Ground-state phase diagram of the Ising model on the honeycomb lattice

The infinite honeycomb lattice consists of the integer points (x, y) with x − y not divisible by 3, with metric R² = x² + xy + y². Each site has a spin σ = ±1, and H = Σ J σᵢσⱼ + Σ Y σᵢσⱼσₖσₗ, counting each pair once, with couplings labelled by symmetry class. Y acts on every image of the 4-site cluster (1,0), (2,0), (0,1), (1,2) (3 per site).

class | R² | example | pairs per site
1 | 1 | (1,0) to (0,1) | 3/2
2 | 3 | (2,0) to (0,1) | 3
3 | 4 | (−1,0) to (1,0) | 3/2

Bound the ground-state energy per site, E₀, for all real J₁, J₂, J₃ and Y.

With spatial averages C = ⟨σᵢσⱼ⟩ and U = ⟨σᵢσⱼσₖσₗ⟩, the energy per site is E = (3/2)J₁C₁ + 3J₂C₂ + (3/2)J₃C₃ + 3YU. An inequality that holds in every state of a small cluster can be averaged over all the cluster's symmetry images. That makes it a linear constraint on these moments in any configuration, periodic or not. Below, a, b, c, … are the values on a cluster's sites, in order, and brackets give the classes of their pairs.

On the 4-site cluster a (1,0), b (2,0), c (0,1), d (1,2), add these lines, whose means follow the arrows:
  −bc → −C₂
  −ad → −C₃
  abcd → U
Over 2⁴ states the least sum is −1, so L₁ = 1 − C₂ − C₃ + U ≥ 0.
On the sites of L₁, add:
  −bc → −C₂
  ad → C₃
  −abcd → −U
Over 2⁴ states the least sum is −1, so L₂ = 1 − C₂ + C₃ − U ≥ 0.
On the 4-site cluster a (1,0), b (2,0), c (0,1), d (1,2) [ab, ac in class 1; bc, bd, cd in 2; ad in 3; abcd in U], ⟨(1−a)(1+b)(1+c)(1−d) + (1+a)(1−b)(1−c)(1+d)⟩ = 2 − 4C₁ − 2C₂ + 2C₃ + 2U, so L₃ = 1 − 2C₁ − C₂ + C₃ + U ≥ 0.
On the sites of L₃, ⟨(1−a)(1−b)(1−c)(1+d) + (1+a)(1+b)(1+c)(1−d)⟩ = 2 + 4C₁ − 2C₂ − 2C₃ − 2U, so L₄ = 1 + 2C₁ − C₂ − C₃ − U ≥ 0.
On the sites of L₃, ⟨(1−a)(1+b)(1+c)(1+d) + (1+a)(1−b)(1−c)(1−d)⟩ = 2 − 4C₁ + 6C₂ − 2C₃ − 2U, so L₅ = 1 − 2C₁ + 3C₂ − C₃ − U ≥ 0.
On the sites of L₃, ⟨(1−a)(1−b)(1−c)(1−d) + (1+a)(1+b)(1+c)(1+d)⟩ = 2 + 4C₁ + 6C₂ + 2C₃ + 2U, so L₆ = 1 + 2C₁ + 3C₂ + C₃ + U ≥ 0.
On a (1,0), b (2,0), c (0,1), d (2,1), e (0,2), add:
  −(ab + ac + bd + ce) → −4C₁
  2bc → 2C₂
  −(be + cd) → −2C₃
  abde + acde → 2U
Over 2⁵ states the least sum is −2, so L₇ = 1 − 2C₁ + C₂ − C₃ + U ≥ 0.
On the sites of L₇, add:
  ab + ac + bd + ce → 4C₁
  2bc → 2C₂
  be + cd → 2C₃
  −(abde + acde) → −2U
Over 2⁵ states the least sum is −2, so L₈ = 1 + 2C₁ + C₂ + C₃ − U ≥ 0.
On the regular hexagon a (1,0), b (2,0), c (0,1), d (2,1), e (0,2), f (1,2), add:
  −2(ab + ac + bd + ce + df + ef) → −12C₁
  ad + ae + bc + bf + cf + de → 6C₂
  −2(af + be + cd) → −6C₃
  7(abcf + abde + acde + adef + bcdf + bcef) → 42U
Over 2⁶ states the least sum is −18, so L₉ = 3 − 2C₁ + C₂ − C₃ + 7U ≥ 0.
On the sites of L₉, add:
  2(ab + ac + bd + ce + df + ef) → 12C₁
  ad + ae + bc + bf + cf + de → 6C₂
  2(af + be + cd) → 6C₃
  −7(abcf + abde + acde + adef + bcdf + bcef) → −42U
Over 2⁶ states the least sum is −18, so L₁₀ = 3 + 2C₁ + C₂ + C₃ − 7U ≥ 0.

These enclose a polytope with 8 vertices. As E is linear, its least value at a vertex bounds E₀ from below.

vertex | k with Lₖ = 0 | C₁ | C₂ | C₃ | U | E
I | 1, 2, 3, 4, 5, 7, 10 | 1 | 1 | 1 | 1 | (3J₁ + 6J₂ + 3J₃ + 6Y)/2
II | 1, 2, 3, 4, 6, 8, 9 | −1 | 1 | −1 | −1 | (6J₂ − 3J₁ − 3J₃ − 6Y)/2
III | 2, 3, 5, 6, 8, 10 | 1/3 | −1/3 | −1 | 1/3 | (J₁ − 2J₂ − 3J₃ + 2Y)/2
IV | 1, 4, 5, 6, 7, 9 | −1/3 | −1/3 | 1 | −1/3 | (3J₃ − J₁ − 2J₂ − 2Y)/2
V | 1, 3, 7, 9 | 1/3 | 1/3 | 1/3 | −1/3 | (J₁ + 2J₂ + J₃ − 2Y)/2
VI | 2, 4, 8, 10 | −1/3 | 1/3 | −1/3 | 1/3 | (2J₂ + 2Y − J₁ − J₃)/2
VII | 3, 5, 6, 7, 9 | 1/3 | −1/3 | −1/3 | −1/3 | (J₁ − 2J₂ − J₃ − 2Y)/2
VIII | 4, 5, 6, 8, 10 | −1/3 | −1/3 | 1/3 | 1/3 | (J₃ + 2Y − J₁ − 2J₂)/2

Periodic structures realize these:
I: σ = +1 everywhere.
II: σ = −1 only where x − y ≡ 2 mod 3 (2-site cell).
III: σ = −1 only where x − y ≡ 1, 2 mod 6 (4-site cell).
IV: σ = −1 only where x + y ≡ 0 mod 2 (4-site cell).
V: σ = −1 only at (0,1), with periods (3,0), (0,3) (6-site √3×√3 cell).
VI: σ = −1 only at (2,0), (0,1), with periods (3,0), (0,3) (6-site √3×√3 cell).
VII: σ = −1 only where y ≡ 0, 1 mod 4 (8-site cell).
VIII: σ = −1 only where 4x − y ≡ 1, 2, 4, 11 mod 12 (8-site cell).

As all 8 are realized, the bound is always exact. A realized vertex is a ground state wherever no adjacent vertex (in brackets) is lower, for example:
VI: J₁ + J₂ + J₃ + Y ≥ 0 (I), 2J₂ ≥ J₁ + J₃ + 4Y (II), J₁ ≥ 2J₂ + J₃ (III), J₃ ≥ 2J₂ (VIII).
VII: J₁ + 4J₂ + 2J₃ + 4Y ≥ 0 (I), 4J₂ ≥ 2J₁ + J₃ + 2Y (II), 2Y ≥ J₃ (III), 2J₃ ≥ J₁ (IV), 2J₂ + J₃ ≥ 0 (V).
VIII: 2J₁ + 4J₂ + J₃ + 2Y ≥ 0 (I), 4J₂ ≥ J₁ + 2J₃ + 4Y (II), J₁ ≥ 2J₃ (III), J₃ ≥ 2Y (IV), 2J₂ ≥ J₃ (VI).

The last table starts from the box in which each moment has its own range, and admits the Lₖ by cluster size. It counts the region's vertices and those that a structure realizes. The searches whose results were kept took 0.2 s, with candidate clusters and inequalities already listed.

inequalities | vertices | realized | relative volume
none | 16 | 2 | 27.0
up to 4 sites | 6 | 4 | 1.33
up to 5 sites | 8 | 6 | 1.17
up to 6 sites | 8 | 8 | 1.00